Raising a lower bound a few operators at a time: 8 electrons in 6 orbitals of methylhydrazine with its N2–H7 bond stretched to 1.35 Å

Methylhydrazine (CH₆N₂, SMILES CNN, with its heavy atoms numbered from the left), with its N2–H7 bond stretched from 1.02 to 1.35 Å. Bond lengths in Å: C–N2 1.45. We keep 8 electrons in 6 atom-centred combinations of RHF/cc-pVDZ orbitals, and freeze the other 18. They are 1 = sp(C→N2), 2 = sp(N2→C), 3 = sp(N2), 4 = sp(N2→H7), 5 = s(H7), 6 = sp(N3).

Let a_p and b_p remove an up and a down electron from orbital p, and E_pq = a_p†a_q + b_p†b_q. Then H = Σ h_pq E_pq + ½ Σ (pq|rs) (E_pq E_rs − δ_qr E_ps) is defined by these rounded integrals, with h_pq = h_qp and (pq|rs) = (qp|rs) = (rs|pq). Any others are set to zero. That can drop small repulsion integrals. With that and the rounding, this H is only a model of the active space. Energies are in millihartree.
h11 = −2777, h22 = −4116, h33 = −3805, h44 = −3996, h55 = −2603, h66 = −2881, h12 = −491, h13 = −112, h14 = −75, h15 = −32, h16 = −8, h23 = −119, h24 = −101, h25 = −69, h26 = 51, h34 = −115, h35 = −85, h36 = −15, h45 = −198, h46 = −28, h56 = −5
(11|11) = 769, (11|22) = 525, (11|33) = 372, (11|44) = 389, (11|55) = 248, (11|66) = 219, (22|22) = 962, (22|33) = 650, (22|44) = 724, (22|55) = 341, (22|66) = 301, (33|33) = 753, (33|44) = 640, (33|55) = 328, (33|66) = 298, (44|44) = 852, (44|55) = 432, (44|66) = 313, (55|55) = 719, (55|66) = 232, (66|66) = 735
(12|12) = 16, (13|13) = 9, (14|14) = 6, (23|23) = 55, (24|24) = 71, (34|34) = 60, (35|35) = 4, (45|45) = 13
(11|12) = 24, (11|13) = −30, (11|14) = −19, (11|15) = −12, (11|23) = 21, (11|24) = 8, (11|25) = 9, (11|26) = 7, (11|34) = −19, (11|45) = −5, (22|12) = 20, (22|15) = −4, (22|23) = 33, (22|24) = 14, (22|25) = 14, (22|26) = 16, (22|34) = −22, (22|35) = 11, (22|45) = −28, (22|46) = −5, (33|12) = −7, (33|13) = 26, (33|14) = 12, (33|23) = 33, (33|24) = −31, (33|25) = 10, (33|26) = 7, (33|34) = 24, (33|35) = 16, (33|36) = −4, (33|45) = −21, (33|46) = −7, (44|12) = −7, (44|13) = 15, (44|14) = 21, (44|23) = −10, (44|24) = 35, (44|25) = 7, (44|26) = 5, (44|34) = 45, (44|35) = 5, (44|36) = −4, (44|45) = −9, (44|46) = −13, (55|14) = 14, (55|23) = −12, (55|24) = 25, (55|25) = −7, (55|34) = 31, (55|35) = −14, (55|45) = 14, (55|46) = −5, (66|13) = 5, (66|14) = 5, (66|23) = −16, (66|24) = −13, (66|34) = −5
(12|34) = −7, (13|24) = −7, (13|34) = 6, (14|23) = −6, (14|34) = 7, (23|24) = −14, (23|26) = 5, (23|34) = −12, (23|35) = 4, (23|45) = −5, (24|25) = −7, (24|34) = 7, (24|35) = −6, (24|45) = 7, (25|34) = −5, (34|35) = −4, (34|45) = 5, (34|46) = −4

E₀ is the lowest energy of this finite-basis H for 8 electrons with total spin 0. ⟨H⟩ is linear in the moments γ_pq = ⟨E_pq⟩ and Γ(pq|rs) = ⟨E_pq E_rs⟩ − δ_qr γ_ps, the spin-free one- and two-electron reduced density matrices (RDMs). As H is real, we can take the state to be real, with γ_pq = γ_qp and Γ(pq|rs) = Γ(rs|pq) = Γ(qp|sr). Minimizing ⟨H⟩ over all values of the moments that meet a chosen set of necessary conditions is a semidefinite program, and gives a lower bound (the variational 2-RDM method, or bootstrap).

Our operators are the excitations E_pq, the triplet excitations M_pq = √6 b_p†a_q, the singlet pairs S_pq = b_q a_p + b_p a_q, the triplet pairs T_pq = √6 a_q a_p, the hole pairs S† and T†, and c_p = √2 a_p and c†. The square roots only clear fractions. Averaging a state over all directions of its spin leaves γ and Γ unchanged, so we always do so, for trial states too. Then γ and Γ determine the averages of our operators' products. Normal ordering gives
⟨S_pq†S_rs⟩ = Γ(pr|qs) + Γ(ps|qr)
⟨T_pq†T_rs⟩ = Γ(pr|qs) − Γ(ps|qr)
For holes, add 2δ_pq w_rs + 2δ_rs w_pq − δ_ps w_rq − δ_rq w_ps to each Γ(pq|rs), where w = δ − γ.

The N-representability conditions that we impose are:
- Sum rules, two for the number of electrons and one for the total spin: Σ γ_pp = 8, Σ_r Γ(pq|rr) = 7γ_pq and Σ_r Γ(pr|rq) = −2γ_pq.
- Box bounds: 0 ≤ γ_pp ≤ 2, 0 ≤ Γ(pp|qq) ≤ 4, and any other γ is within ±1 and Γ within ±2.
- ⟨A†A⟩ ≥ 0 for each single operator A above.
- The square O†O has ⟨O†O⟩ ≥ 0 for every real combination O of the operators in a chosen basis, so that their moment matrix ⟨A†B⟩ is positive semidefinite. It has a block for each type of operator, and the constant 1 counts as type E. Complete blocks give the P (S, T), Q (S†, T†) and G (E, M) conditions.

This H is small enough to diagonalize, so we do that first. To make a trial state, we take the main kets of the exact lowest state, and optimize and round their amplitudes. This trial state, which we don't normalize, gives an upper bound. In its kets, pq creates the singlet pair a_p†b_q† + a_q†b_p†, and pp creates a_p†b_p†.
ψ = 100|12 33 45 66⟩ + 97|22 33 45 66⟩ + 84|12 33 44 66⟩ + 75|22 33 44 66⟩ + 70|11 33 45 66⟩ + 67|11 33 44 66⟩ + 65|22 33 55 66⟩ + 58|12 33 55 66⟩ + 36|11 33 55 66⟩ + 11|16 22 33 45⟩ − 10|12 33 44 56⟩ + 9|16 22 33 44⟩ − 9|22 33 44 56⟩ − 8|11 26 33 45⟩ − 8|15 22 33 66⟩ − 7|11 26 33 44⟩ − 7|11 33 44 56⟩ − 7|15 33 44 66⟩ + 7|16 22 33 55⟩ − 7|25 33 44 66⟩ + 6|12 33 46 55⟩ − 6|14 22 33 66⟩ + 6|22 33 46 55⟩ − 5|11 26 33 55⟩ + 4|11 25 33 66⟩ + 4|11 33 46 55⟩ − 4|12 34 55 66⟩ − 4|12 44 55 66⟩ + 4|15 24 33 66⟩ − 4|22 44 55 66⟩ − 3|11 22 44 66⟩ − 3|11 22 45 66⟩ + 3|11 24 33 66⟩ − 3|11 34 55 66⟩ − 3|11 44 55 66⟩ − 3|13 22 44 66⟩ − 3|13 22 45 66⟩ − 3|22 34 55 66⟩ − 3|33 44 55 66⟩ − 2|11 22 33 66⟩ + 2|14 33 55 66⟩ + 2|15 22 44 66⟩ + 2|24 33 55 66⟩ − |11 22 55 66⟩ − |11 25 44 66⟩ + |13 25 44 66⟩
Its energy is U ≈ −16805.416, and its correlation energy, counted from the determinant of its most occupied natural orbitals, is 49. The orbitals hold 0.88, 1.13, 2.00, 1.12, 0.89 and 1.98 electrons. By the gap we mean U minus the lower bound, and by a gain or loss a rise or fall of the lower bound. We also solve with complete blocks beforehand, and use that bound and E₀ to judge our progress and decide when to stop.

We start with these operators in the basis:
Complete blocks: E, M, S, T
The bound is then −16812.78.

At each step we look for single operators or small groups that would rule out the current minimizer, and shortlist them, mainly by cheap estimates that use ψ. We try each candidate by solving again, and keep the one that raises the bound most per operator. Those that we show or work through are picked afterwards: the winner, and a sample that favours large gains and violations. Choices are made before rounding, and ties or very near ties are broken arbitrarily. Gains, losses and computed bounds follow from the rounded gaps, so a very small gain or loss shows as zero. Moments, matrix entries, weights and other diagnostics are each rounded from unrounded values, so they can disagree in the last digits, or show as zero when small. Numbers are computed in floating point unless they are called proved. Proved bounds are rounded outwards, and the windows between them come from the printed numbers, as do percentages. By the minimizer we mean the optimal moments, taken near their analytic centre if they aren't unique.

The dual solution is a certificate: it writes ⟨H⟩ as the bound plus nonnegative terms, such as weighted squares. A term's slack is its value in ψ, so the slacks add up to the gap and show where the bound, or ψ, falls short. In a tight certificate, an operator's square can therefore have a large weight only if the operator nearly annihilates ψ. A certificate's split into squares isn't unique, so squares that we quote in different places can come from different splits. If a square averages to −v at the minimizer, forcing it up to zero should raise the bound by about kv²/2, where k is its stiffness. A new operator often gains more than that, since it allows other squares too. One extra solve gives the stiffness of every square: 1/k = gᵀ(∇²Φ)⁻¹g, where g is the gradient of that average with respect to the independent moments, and Φ = −μ Σ log det is the interior-point solver's barrier, summed over the blocks and scalar inequalities, at the central path's point with μ = gap/200.

Step 1. The gap is 7.36. We try 12 candidates, and show 7.
Slack in each block or other part of the certificate, leaving out any that rounds to zero: E 3.6, M 2.4, S 1.4.
Terms with most slack, taking at most one from each block: the square of E42 + 0.93 E55 + 0.93 E22 − 5.45 + … with weight 70 has 1.7; the square of S12 + 0.85 S45 − 0.79 S11 − 0.66 S55 + … with weight 39 has 1.2; the square of M34 − 0.94 M22 − 0.68 M32 − 0.62 M11 + … with weight 19 has 1.1.
(a) The minimizer has Γ(33|33) = 1.975 (1.995 in ψ) and Γ(23|23) = −0.044 (−0.013 in ψ; coefficient 55 in ⟨H⟩, counting every term with this moment). For A = S33† and B = S22†,
⟨A†A⟩ = 4 − 4γ33 + 2Γ(33|33) = 0.001
⟨A†B⟩ = 2Γ(23|23) = −0.088, ⟨B†B⟩ = 4 − 4γ22 + 2Γ(22|22) = 0.58
So O = A + 0.1B has ⟨O†O⟩ = −0.011, against 0.0045 in ψ.
Adding S22† and S33† would give the enlarged matrix the lowest eigenvalue −0.012, whose eigenvector's square has stiffness 3700, which suggests a gain of 0.27. They gain 0.13.
(b) The minimizer has Γ(34|34) = −0.06 (−0.02 in ψ; coefficient 60 in ⟨H⟩) and Γ(33|33) = 1.975 (1.995 in ψ). For A = S33†, B = S44† and C = S22†,
⟨A†A⟩ = 4 − 4γ33 + 2Γ(33|33) = 0.001
⟨A†B⟩ = 2Γ(34|34) = −0.119, ⟨B†B⟩ = 4 − 4γ44 + 2Γ(44|44) = 0.47
⟨A†C⟩ = 2Γ(23|23) = −0.09, ⟨B†C⟩ = 2Γ(24|24) = −0.06, ⟨C†C⟩ = 4 − 4γ22 + 2Γ(22|22) = 0.58
So O = A + 0.3B + 0.2C has ⟨O†O⟩ = −0.048, against 0.039 in ψ.
Adding S22†, S33† and S44† would give eigenvalue −0.043 and stiffness 1300, so we expect 1.2. They gain 1.28.
(c) The minimizer has Γ(14|25) = 0.034 (0.013 in ψ; coefficient 0 in ⟨H⟩) and γ55 = 0.898 (0.889 in ψ). For A = T12† and B = T45†,
⟨A†A⟩ = 6 − 3γ11 − 3γ22 + Γ(11|22) − Γ(12|21) = 0.003
⟨A†B⟩ = Γ(14|25) − Γ(15|24) = 0.0099, ⟨B†B⟩ = 6 − 3γ44 − 3γ55 + Γ(44|55) − Γ(45|54) = 0.006
So O = A − 0.9B has ⟨O†O⟩ = −0.010, against 0.0032 in ψ.
Adding T12† and T45† would give eigenvalue −0.0053 and stiffness 6500, so we expect 0.09. They gain 0.08.
Gains from other candidates: S33†, S44† and S45† → 1.02; S33† and S45† → 0.05; S33† and S46† → 0.19; S33† and S56† → 0.07.
We keep S22†, S33† and S44†. The new certificate has S22† in the square of S33† + 0.13 S44† + 0.1 S22†, with weight 78, and its cross terms with S22† supply 31 of the coefficient 55 of Γ(23|23) in ⟨H⟩.

Step 2. The gap is 6.08. We try 23 candidates, and show 6.
The off-diagonal moments that lower the minimizer's energy most, relative to ψ, are γ34 = −0.002 (−0.012 in ψ; coefficient −230 in ⟨H⟩), Γ(24|24) = −0.031 (−0.004 in ψ; coefficient 71 in ⟨H⟩) and γ24 = 0.064 (0.057 in ψ; coefficient −202 in ⟨H⟩).
The minimizer has Γ(24|24) = −0.031 (−0.004 in ψ; coefficient 71 in ⟨H⟩). For A = S22†, B = S44†, C = S12† and D = S45†,
⟨A†A⟩ = 4 − 4γ22 + 2Γ(22|22) = 0.579
⟨A†B⟩ = 2Γ(24|24) = −0.062, ⟨B†B⟩ = 4 − 4γ44 + 2Γ(44|44) = 0.475
⟨A†C⟩ = −2γ12 + 2Γ(12|22) = −0.813, ⟨B†C⟩ = 2Γ(14|24) = −0.017, ⟨C†C⟩ = 2 − γ11 − γ22 + Γ(11|22) + Γ(12|21) = 1.146
⟨A†D⟩ = 2Γ(24|25) = 0.012, ⟨B†D⟩ = −2γ45 + 2Γ(44|45) = −0.774, ⟨C†D⟩ = Γ(14|25) + Γ(15|24) = 0.068, ⟨D†D⟩ = 2 − γ44 − γ55 + Γ(44|55) + Γ(45|54) = 1.28
So O = A + 0.9B + 0.7C + 0.5D has ⟨O†O⟩ = −0.063, against 0.016 in ψ.
Adding S12† and S45† would give eigenvalue −0.038 and stiffness 950, so we expect 0.69. They gain 1.15, and separately they gain 0.56 and 0.29.
Other candidates:
add | lowest eigenvector of the enlarged matrix | eigenvalue −v | eigenvector's square in ψ | k | kv²/2 | gain
S12† | 0.6 S22† + 0.6 S33† + 0.4 S12† + 0.2 S44† | −0.020 | 0.0079 | 2100 | 0.42 | 0.56
S45† | 0.7 S33† + 0.6 S44† + 0.3 S45† + 0.1 S22† | −0.019 | 0.0062 | 850 | 0.15 | 0.29
S66† | 0.7 S66† + 0.7 S33† + 0.08 S44† + 0.06 S22† | −0.0017 | 0.0011 | 1600 | <0.01 | 0.02
T12†, T26† | 0.8 T12† + 0.6 T26† | −0.0024 | 0.0014 | 15000 | 0.04 | 0.05
T12†, T45† | 0.8 T12† − 0.7 T45† | −0.0050 | 0.0018 | 7100 | 0.09 | 0.09
We keep S12† and S45†. The operator S45† + 1.1 S44† puts an electron into the bonding combination of s(H7) and sp(N2→H7), φ5 + 1.1φ4 (where φ_p is orbital p), which already holds 1.94 electrons. So its square averages to only 0.15 in ψ, against 1.3 for S45† alone. The new certificate has S45† in the square of S33† + 0.76 S22† + 0.58 S44† + 0.26 S45† + …, with weight 34.

Step 3. The gap is 4.93. We try 21 candidates, and show 8.
Slack by part: E 2.65, M 1.57, S 0.41, S† 0.30.
Terms with most slack: the square of E11 + 0.9 E55 + 0.82 E22 − 5.01 + … with weight 72 has 1.0; the square of M22 − 0.86 M35 + 0.64 M31 + 0.59 M11 + … with weight 21 has 0.5; the square of S12 − 0.64 S22 − 0.57 S11 + 0.53 S45 + … with weight 37 has 0.31.
The minimizer has Γ(14|25) = 0.031 (0.013 in ψ; coefficient 0 in ⟨H⟩) and γ55 = 0.896 (0.889 in ψ). For A = T12† and B = T45†,
⟨A†A⟩ = 6 − 3γ11 − 3γ22 + Γ(11|22) − Γ(12|21) = 0.006
⟨A†B⟩ = Γ(14|25) − Γ(15|24) = 0.0118, ⟨B†B⟩ = 6 − 3γ44 − 3γ55 + Γ(44|55) − Γ(45|54) = 0.006
So O = A − B has ⟨O†O⟩ = −0.012, against 0.0036 in ψ.
Adding T12† and T45† would give eigenvalue −0.0059 and stiffness 7200, so we expect 0.13. They gain 0.14.
Other candidates:
add | eigenvector | −v | in ψ | k | kv²/2 | gain
S11† | 0.6 S12† + 0.5 S33† + 0.4 S11† + 0.3 S22† + … | −0.0052 | 0.0027 | 3100 | 0.04 | 0.11
S11†, S24†, S55† | 0.6 S33† + 0.5 S55† + 0.4 S11† + 0.3 S45† + … | −0.024 | 0.0048 | 650 | 0.19 | 0.45
S13† | 0.7 S13† + 0.6 S44† + 0.3 S45† + 0.3 S33† + … | −0.012 | 0.0039 | 3000 | 0.22 | 0.35
S23† | 0.7 S23† + 0.6 S44† + 0.3 S45† + 0.2 S33† + … | −0.014 | 0.0036 | 3500 | 0.34 | 0.56
S34† | 0.7 S34† + 0.4 S22† + 0.4 S33† + 0.3 S12† + … | −0.0051 | 0.0037 | 9900 | 0.13 | 0.24
S35† | 0.6 S35† + 0.5 S22† + 0.4 S44† + 0.3 S12† + … | −0.0027 | 0.0030 | 6700 | 0.02 | 0.06
S55† | 0.6 S33† + 0.5 S55† + 0.5 S45† + 0.1 S44† + … | −0.012 | 0.0027 | 690 | 0.05 | 0.13
We keep S23†, which puts a singlet pair into sp(N2→C) and sp(N2). Since S23† puts an electron into the nearly full sp(N2), it nearly annihilates ψ, and its square averages to only 0.0010 there. The new certificate has S23† in the square of S33† + 0.98 S23† + 0.84 S22† + 0.65 S44† + …, with weight 33, and its cross terms with S23† supply all of the coefficient −238 of γ23 in ⟨H⟩.

Step 4. The gap is 4.37. We try 20 candidates, and show 11.
(a) The minimizer has Γ(23|63) = −0.0045 (−0.0019 in ψ; coefficient 0 in ⟨H⟩) and Γ(34|35) = 0.045 (0.026 in ψ; coefficient −8 in ⟨H⟩). For A = S33†, B = S26† and C = S45†,
⟨A†A⟩ = 4 − 4γ33 + 2Γ(33|33) = 0.0098
⟨A†B⟩ = 2Γ(23|63) = −0.0089, ⟨B†B⟩ = 2 − γ22 − γ66 + Γ(22|66) + Γ(26|62) = 0.0135
⟨A†C⟩ = 2Γ(34|35) = 0.091, ⟨B†C⟩ = Γ(24|65) + Γ(25|64) = −0.002, ⟨C†C⟩ = 2 − γ44 − γ55 + Γ(44|55) + Γ(45|54) = 1.28
So O = A + 0.6B − 0.07C has ⟨O†O⟩ = −0.0023, against 0.0021 in ψ.
Adding S26† would give eigenvalue −0.0028 and stiffness 7600, so we expect 0.03. It gains 0.06.
(b) The minimizer has Γ(34|35) = 0.045 (0.026 in ψ; coefficient −8 in ⟨H⟩) and Γ(23|43) = 0.022 (0.005 in ψ; coefficient −24 in ⟨H⟩). For A = S33†, B = S44†, C = S45† and D = S24†,
⟨A†A⟩ = 4 − 4γ33 + 2Γ(33|33) = 0.0098
⟨A†B⟩ = 2Γ(34|34) = −0.0532, ⟨B†B⟩ = 4 − 4γ44 + 2Γ(44|44) = 0.479
⟨A†C⟩ = 2Γ(34|35) = 0.0907, ⟨B†C⟩ = −2γ45 + 2Γ(44|45) = −0.775, ⟨C†C⟩ = 2 − γ44 − γ55 + Γ(44|55) + Γ(45|54) = 1.278
⟨A†D⟩ = 2Γ(23|43) = 0.045, ⟨B†D⟩ = −2γ24 + 2Γ(24|44) = −0.054, ⟨C†D⟩ = −γ25 + Γ(24|45) + Γ(25|44) = 0.014, ⟨D†D⟩ = 2 − γ22 − γ44 + Γ(22|44) + Γ(24|42) = 0.33
So O = A − 0.6B − 0.4C − 0.2D has ⟨O†O⟩ = −0.010, against 0.0058 in ψ.
Adding S24† would give eigenvalue −0.010 and stiffness 4300, so we expect 0.22. It gains 0.28.
Gains from other candidates: S11† → 0.04; S11†, S15† and S55† → 0.60; S11†, S24† and S55† → 0.63; S15† → 0.27; S35† → 0.04; S55† → 0.14; S66† → 0.01; T12†, T13† and T45† → 0.23; T12† and T45† → 0.21.
We keep S24†, which puts a singlet pair into sp(N2→C) and sp(N2→H7). The new certificate has S24† in the square of S33† − 0.38 S44† − 0.32 S22† − 0.15 S24† + …, with weight 39, and its cross terms with S24† supply all of the coefficient −24 of Γ(23|43) in ⟨H⟩.

Step 5. The gap is 4.09. We try 19 candidates, and show 11.
(a) The minimizer has Γ(14|25) = 0.029 (0.013 in ψ; coefficient 0 in ⟨H⟩) and γ11 = 0.885 (0.879 in ψ). For A = T12† and B = T45†,
⟨A†A⟩ = 6 − 3γ11 − 3γ22 + Γ(11|22) − Γ(12|21) = 0.004
⟨A†B⟩ = Γ(14|25) − Γ(15|24) = 0.0117, ⟨B†B⟩ = 6 − 3γ44 − 3γ55 + Γ(44|55) − Γ(45|54) = 0.007
So O = A − 0.9B has ⟨O†O⟩ = −0.011, against 0.0032 in ψ.
Adding T12† and T45† would give eigenvalue −0.0062 and stiffness 8300, so we expect 0.16. They gain 0.19.
(b) The minimizer has Γ(35|35) = −0.043 (−0.022 in ψ; coefficient 4 in ⟨H⟩). For A = S33†, B = S55†, C = S45† and D = S11†,
⟨A†A⟩ = 4 − 4γ33 + 2Γ(33|33) = 0.011
⟨A†B⟩ = 2Γ(35|35) = −0.086, ⟨B†B⟩ = 4 − 4γ55 + 2Γ(55|55) = 0.911
⟨A†C⟩ = 2Γ(34|35) = 0.084, ⟨B†C⟩ = −2γ45 + 2Γ(45|55) = −1.078, ⟨C†C⟩ = 2 − γ44 − γ55 + Γ(44|55) + Γ(45|54) = 1.279
⟨A†D⟩ = 2Γ(13|13) = −0.064, ⟨B†D⟩ = 2Γ(15|15) = −0.04, ⟨C†D⟩ = 2Γ(14|15) = 0.00, ⟨D†D⟩ = 4 − 4γ11 + 2Γ(11|11) = 1.07
So O = A + 0.8B + 0.6C + 0.1D has ⟨O†O⟩ = −0.026, against 0.011 in ψ.
Adding S11† and S55† would give eigenvalue −0.023 and stiffness 580, so we expect 0.15. They gain 0.35, and separately they gain 0.05 and 0.12.
Gains from other candidates: S11† → 0.05; S13† → 0.12; S14† → 0.04; S15† → 0.15; S25† → 0.06; S34† → 0.06; S35† → 0.03; S55† → 0.12; T12† and T26† → 0.03.
We keep S11† and S55†. The operator S11† + 1.1 S12† puts an electron into the bonding combination of sp(C→N2) and sp(N2→C), φ1 + 1.1φ2, which already holds 1.98 electrons. So its square averages to only 0.023 in ψ, against 1.1 for S11† alone. The new certificate has S11† in the square of S11† + 0.89 S12† + 0.86 S55† − 0.48 S44† + …, with weight 13, and its cross terms with S11† supply 45 of the coefficient 48 of Γ(11|12) in ⟨H⟩.

Step 6. The gap is 3.74. We try 18 candidates, and show 10.
(a) For A = S66† and B = S33†,
⟨A†A⟩ = 4 − 4γ66 + 2Γ(66|66) = 0
⟨A†B⟩ = 2Γ(36|36) = −0.0024, ⟨B†B⟩ = 4 − 4γ33 + 2Γ(33|33) = 0.010
So O = A + 0.2B has ⟨O†O⟩ = −0.00056, against 0.00014 in ψ.
Adding S66† would give eigenvalue −0.0015 and stiffness 2300, so we expect less than 0.01. It gains 0.02.
(b) The minimizer has Γ(13|53) = 0.020 (0.003 in ψ; coefficient 0 in ⟨H⟩) and Γ(35|35) = −0.032 (−0.022 in ψ; coefficient 4 in ⟨H⟩). For A = S33†, B = S15†, C = S55† and D = S11†,
⟨A†A⟩ = 4 − 4γ33 + 2Γ(33|33) = 0.0104
⟨A†B⟩ = 2Γ(13|53) = 0.0394, ⟨B†B⟩ = 2 − γ11 − γ55 + Γ(11|55) + Γ(15|51) = 0.58
⟨A†C⟩ = 2Γ(35|35) = −0.0634, ⟨B†C⟩ = −2γ15 + 2Γ(15|55) = 0.081, ⟨C†C⟩ = 4 − 4γ55 + 2Γ(55|55) = 0.91
⟨A†D⟩ = 2Γ(13|13) = −0.0573, ⟨B†D⟩ = −2γ15 + 2Γ(11|15) = 0.081, ⟨C†D⟩ = 2Γ(15|15) = −0.02, ⟨D†D⟩ = 4 − 4γ11 + 2Γ(11|11) = 1.07
So O = A − 0.1B + 0.08C + 0.06D has ⟨O†O⟩ = −0.0015, against 0.0050 in ψ.
Adding S15† would give eigenvalue −0.0032 and stiffness 7200, so we expect 0.04. It gains 0.13.
(c) The minimizer has Γ(14|25) = 0.022 (0.013 in ψ; coefficient 0 in ⟨H⟩) and γ11 = 0.884 (0.879 in ψ). For A = T12† and B = T45†,
⟨A†A⟩ = 6 − 3γ11 − 3γ22 + Γ(11|22) − Γ(12|21) = 0.004
⟨A†B⟩ = Γ(14|25) − Γ(15|24) = 0.0110, ⟨B†B⟩ = 6 − 3γ44 − 3γ55 + Γ(44|55) − Γ(45|54) = 0.007
So O = A − 0.9B has ⟨O†O⟩ = −0.010, against 0.0032 in ψ.
Adding T12† and T45† would give eigenvalue −0.0055 and stiffness 9900, so we expect 0.15. They gain 0.17.
Gains from other candidates: S13† → 0.30; S14† → 0.05; S14† and S15† → 0.24; S16† → 0.02; S25† → 0.07; S26† → 0.03; S36† → 0.01.
We keep S13†, which puts a singlet pair into sp(C→N2) and sp(N2). Since S13† puts an electron into the nearly full sp(N2), it nearly annihilates ψ, and its square averages to only 0.0022 there. The new certificate has S13† in the square of S33† + 0.45 S13† + 0.44 S23† + 0.18 S12† + …, with weight 132, and its cross terms with S13† supply 21 of the coefficient 42 of Γ(11|23) in ⟨H⟩.

Step 7. The gap is 3.44. We try 17 candidates, and show 10.
(a) The minimizer has γ55 = 0.893 (0.889 in ψ). For A = T45† and B = T25†,
⟨A†A⟩ = 6 − 3γ44 − 3γ55 + Γ(44|55) − Γ(45|54) = 0.0060
⟨A†B⟩ = −3γ24 + Γ(24|55) − Γ(25|54) = −0.111, ⟨B†B⟩ = 6 − 3γ22 − 3γ55 + Γ(22|55) − Γ(25|52) = 1.46
So O = A + 0.08B has ⟨O†O⟩ = −0.0024, against 0.0020 in ψ.
Adding T25† and T45† would give eigenvalue −0.0024 and stiffness 22000, so we expect 0.06. They gain 0.05.
(b) The minimizer has Γ(14|25) = 0.022 (0.013 in ψ; coefficient 0 in ⟨H⟩) and γ55 = 0.893 (0.889 in ψ). For A = T45†, B = T12†, C = T14† and D = T25†,
⟨A†A⟩ = 6 − 3γ44 − 3γ55 + Γ(44|55) − Γ(45|54) = 0.0060
⟨A†B⟩ = Γ(14|25) − Γ(15|24) = 0.0103, ⟨B†B⟩ = 6 − 3γ11 − 3γ22 + Γ(11|22) − Γ(12|21) = 0.005
⟨A†C⟩ = 3γ15 + Γ(14|45) − Γ(15|44) = −0.100, ⟨B†C⟩ = −3γ24 + Γ(11|24) − Γ(12|41) = −0.090, ⟨C†C⟩ = 6 − 3γ11 − 3γ44 + Γ(11|44) − Γ(14|41) = 1.49
⟨A†D⟩ = −3γ24 + Γ(24|55) − Γ(25|54) = −0.111, ⟨B†D⟩ = 3γ15 + Γ(12|25) − Γ(15|22) = −0.077, ⟨C†D⟩ = Γ(12|45) − Γ(15|42) = 1.43, ⟨D†D⟩ = 6 − 3γ22 − 3γ55 + Γ(22|55) − Γ(25|52) = 1.46
So O = A − 0.8B − 0.2C + 0.2D has ⟨O†O⟩ = −0.012, against 0.0019 in ψ.
Adding T12†, T14†, T25† and T45† would give eigenvalue −0.0074 and stiffness 12000, so we expect 0.33. They gain 0.51.
(c) The minimizer has Γ(14|25) = 0.022 (0.013 in ψ; coefficient 0 in ⟨H⟩) and γ11 = 0.884 (0.879 in ψ). For A = T12† and B = T45†,
⟨A†A⟩ = 6 − 3γ11 − 3γ22 + Γ(11|22) − Γ(12|21) = 0.005
⟨A†B⟩ = Γ(14|25) − Γ(15|24) = 0.0103, ⟨B†B⟩ = 6 − 3γ44 − 3γ55 + Γ(44|55) − Γ(45|54) = 0.006
So O = A − B has ⟨O†O⟩ = −0.010, against 0.0036 in ψ.
Adding T12† and T45† would give eigenvalue −0.0047 and stiffness 10000, so we expect 0.11. They gain 0.14.
Gains from other candidates: S14† → 0.04; S15† → 0.04; S25† → 0.05; S26† → 0.01; S34† → 0.04; S66† → 0.02; T12†, T24†, T25† and T45† → 0.37.
We keep T12†, T14†, T25† and T45†.

With 14 operators added, the bound is −16808.346 and the gap is 2.930. We stop here, because little is left to gain in this way.

To judge what completing one block would gain, we can add up kv²/2 over the negative eigenvectors that it would have at the last minimizer:
block | lowest eigenvalue | Σ kv²/2 | gain
S† | −0.0050 | 0.13 | 0.289
T† | −0.0068 | 0.10 | 0.328
Completing every block, which gives all of P, Q and G, would leave a gap of 2.380. Adding the T1 and T2 conditions as well, ⟨O†O + OO†⟩ ≥ 0 for every cubic O, would leave 0.622.

Call an orbital full if it holds over 1.5 electrons in ψ, empty if under 0.5, and otherwise half-full. This is what the bound loses when a whole class of operators is taken out of the basis, leaving aside the constant and any linear operators:
block | takes electrons from | puts them into | operators | loss
E | half-full | half-full | 16 | 53.0
E | full | half-full | 8 | 2.63
E | half-full | full | 8 | 1.99
E | full | full | 4 | 0.34
M | half-full | half-full | 16 | 4.66
M | full | half-full | 8 | 0.81
M | half-full | full | 8 | 1.08
M | full | full | 4 | 0.21
S | half-full, half-full | – | 10 | 0.81
S | full, half-full | – | 8 | 0.11
S | full, full | – | 3 | 0.18
S† | – | half-full, half-full | 7 | 4.11
S† | – | full, half-full | 2 | 1.16
S† | – | full, full | 1 | 2.64
T | half-full, half-full | – | 6 | 0.000
T | full, half-full | – | 8 | 0.000
T | full, full | – | 1 | 0.000
T† | – | half-full, half-full | 4 | 0.51

The sum-of-squares certificate for the conditions that we chose, rounded to rational numbers and verified in exact arithmetic, proves E₀ ≥ −16808.347. These are some of its main squares:
weight | operator | slack
330 | E11 + 0.49 E21 − 0.35 E12 − 1.41 + … | 0.31
247 | E55 + 0.51 E45 − 0.34 E54 − 1.28 + … | 0.30
212 | E22 − 0.44 E21 + 0.36 E12 − 1.02 + … | 0.24
130 | M22 + 0.57 M44 + 0.57 M66 + 0.53 M11 + … | 0.15
39 | M11 + 0.68 M55 − 0.59 M12 + 0.58 M66 + … | 0.10
26 | M45 − 0.85 M44 − 0.61 M54 + 0.36 M35 + … | 0.09
The operator E11 − 0.9 E12 takes an electron from the antibonding combination of sp(C→N2) and sp(N2→C), φ1 − 0.9φ2, which holds only 0.03 electrons. So its square averages to only 0.062 in ψ, against 1.2 for E11 alone.

With the trial state, we have proved −16808.347 ≤ E₀ ≤ −16805.416, a window of 2.931, or 6.0% of ψ's correlation energy. Our earlier diagonalization gave E₀ ≈ −16806.029, so the lower bound is off by 2.318 and the upper by 0.613.